Onsager's bound for 16 ions in an anisotropic harmonic trap

16 classical point ions move in three dimensions, each of charge q = 1. A pair at distance r has the energy qq′/r, and the trap gives each particle (2x² + 3y² + 3z²)/2. Enclose the lowest energy E₀.

Bounds are rounded outwards (lower ones down, upper ones up), and the balanced spring constants down. Gaps come from the printed bounds.

Onsager's idea is to smear each charge over a ball of radius a. By Newton's theorem that can only lower the repulsions, and it adds the self-energy 3q²/(5a). The result is a charged fluid, whose energy is convex in its density, so it can't lie below the fluid's equilibrium.

The fluid. A uniform ellipsoid with charge Q = 16 cancels the trap if its semi-axes have the product 3Q/8 = 6 and its depolarizing factors are 1/4, 3/8 and 3/8. The semi-axes X, Y, Z = 2.2664, 1.6271, 1.6271 balance spring constants of 1.9998, 2.9999, 2.9999, just below the true ones, which keeps the bound valid. Its energy is 0.9Q² R_F(X², Y², Z²) = 230.4 × 0.54493393 ≈ 125.55278, with Carlson's elliptic integral.

Smearing also raises a particle's trap energy by (4/5)qa². The two costs are least at a³ = (3/8)q, when the ball has the fluid's density, and then total 0.9q²/a. So a = 0.7211, and with the unrounded a each particle costs 1.2480503. Subtracting 19.96880 gives E₀ ≥ 105.583.

The best of 300 numerical descents gives 105.583 ≤ E₀ ≤ 106.101. Smearing adds 1.664 to each of its second moments Σqx², which the table compares with the fluid's.
axis | fluid's edge | farthest particle | fluid's moment | crystal's | smeared crystal's
x | 2.27 | 1.41 | 16.44 | 14.36 | 16.02
y | 1.63 | 1.18 | 8.472 | 7.003 | 8.667
z | 1.63 | 1.06 | 8.472 | 7.003 | 8.667

Overlapping balls account for 7.7% of the gap (uncertified, from unrounded values): 42 pairs within 1.44, the closest at 1.18. The rest is the smeared crystal's energy above the fluid's. Relative to the correlation energy, 19.45, by which the crystal undercuts the 125.55278 of the fluid, the gap is 2.7%. Other shapes, each at its best size, do no better:
smearing | lower bound | gap
hollow spheres | 104.58 | 7.8%
Gaussian clouds | 104.90 | 6.2%

By the virial theorem the trap holds a third of E₀, so in any ground state its energy is between 35.194 and 35.367.